Casimir bounds for Cr₈Ni as a 9-site fragment of the simple cubic lattice

Site 1 is Ni²⁺ (s = 1); sites 2…9 are Cr³⁺ (s = 3/2). H = Σ J Sᵢ·Sⱼ over 11 bonds (model values, cm⁻¹):
J = 10 on 2–3, 3–4, 3–5, 3–7, 4–6, 4–8, 5–6, 5–9, 7–8, 7–9
J = −4 on 1–3
Bound E₀, the lowest of its 196,608 energies, by splitting H into solvable pieces.

Bounds, including those in the coupled state's steps, are rounded outwards (lower ones down, upper ones up). Gaps, the slack and its shares come from the printed numbers.

If H is a sum of pieces, E₀ is at least the sum of their lowest eigenvalues. S(A) sums the spins on the sites A, so S(A)² = Σ s(s+1) + 2Σ Sᵢ·Sⱼ. Two such spins of sizes a and b, coupled to c (written a ⊗ b → c), have S(A)·S(B) = [c(c+1) − a(a+1) − b(b+1)]/2. Images are under the 6 symmetries generated by (5 7)(6 8) and (4 5)(8 9).

Minimizing each bond, E₀ ≥ −4×1×(3/2) − 10×10×(3/2)×(3/2 + 1) = −381. That would need S₃·S(2,4,5,7) = −4×3.75 = −15, below its minimum −10.5.

A star is a site with some of its neighbours. A linear program shares the couplings among stars:
  10 S₄·S(3,6,8) ≥ −10×(3/2)×(9/2 + 1) = −82.5; likewise S₅·S(3,6,9) and S₇·S(3,8,9)
  −4 S₁·S₃ ≥ −4×1×(3/2) = −6
  10 S₂·S₃ ≥ −10×(3/2)×(3/2 + 1) = −37.5
So E₀ ≥ −3×82.5 − 6 − 37.5 = −291. Bicliques such as S(3,6)·S(4,5) gain nothing.

Any state's mean energy bounds E₀ from above. A collinear state with 2, 4, 5, 7 down satisfies every bond and gives −10×22.5 − 6 = −231. In a coupled state Sᵢ acts as gᵢS(A) (projection theorem), with g = 1 at first. Joining A to B adds the energy K times the product S(A)·S(B), where K = Σ J gᵢgⱼ over the bonds between them:
  Align S(1,3,6,9) to 11/2: g = 2/11 for s = 1 and 3/11 for s = 3/2, inner bonds −4×1.5 = −6.
  Align S(2,4,7) to 9/2: g = 1/3.
  S(1,3,6,9) with S₅, 11/2 ⊗ 3/2 → 4: product (20 − 35.75 − 3.75)/2 = −9.75, K = 3×10×(3/11) = 90/11, energy −1755/22; g scales by (35.75 − 9.75)/20 = 13/10 and −3/10.
  S(1,3,5,6,9) with S₈, 4 ⊗ 3/2 → 11/2: product (35.75 − 20 − 3.75)/2 = 6, K = 0, energy 0; g scales by (20 + 6)/35.75 = 8/11 and 3/11.
  S(1,3,5,6,8,9) with S(2,4,7), 11/2 ⊗ 9/2 → 1: product (2 − 35.75 − 24.75)/2 = −29.25, K = 5×10×(156/605)×(1/3) + 2×10×(3/11)×(1/3) = 740/121, energy < −178.88.
So E₀ ≤ −6 − 1755/22 − 178.88 < −264.65, with S = 1.

method | certified E₀ | relative gap to −273.89
11 bonds | ≥ −381.00 | 39%
+ 41 stars | ≥ −291.00 | 6.2%
+ 3 bicliques | ≥ −291.00 | 6.2%
+ mixtures of S(A)², S(B)², S(A)·S(B) (0.1 s) | ≥ −291.00 | 6.2%
SDP, ⟨O†O⟩ ≥ 0 for O linear in the spins (13 moments, <0.1 s) | ≥ −385.96 | 41%
SDP, O quadratic (171 moments, 0.1 s) | ≥ −274.65 | 0.28%
collinear | ≤ −231.00 | 16%
coupled | ≤ −264.65 | 3.4%
matrix-product state (73 multiplets kept, S = 1, 1 s) | ≤ −273.89 | 0

Uncertified ⟨Sᵢ·Sⱼ⟩, averaged over images, in the matrix-product state (coupled state in brackets): 1.26 (1.50) on 1–3, −2.84 (−2.51) on 2–3, −2.46 (−2.56) on 3–4, −2.78 (−2.61) on 4–6. The last split's slack, −273.89 + 291 = 17.11, divides among its pieces by how far their means in that state (from unrounded correlations) exceed their minima:
piece | mean | minimum | share with images
10 S₂·S₃ | −28.35 | −37.5 | 53%
10 S₄·S(3,6,8) | −80.17 | −82.5 | 41%
−4 S₁·S₃ | −5.04 | −6 | 6%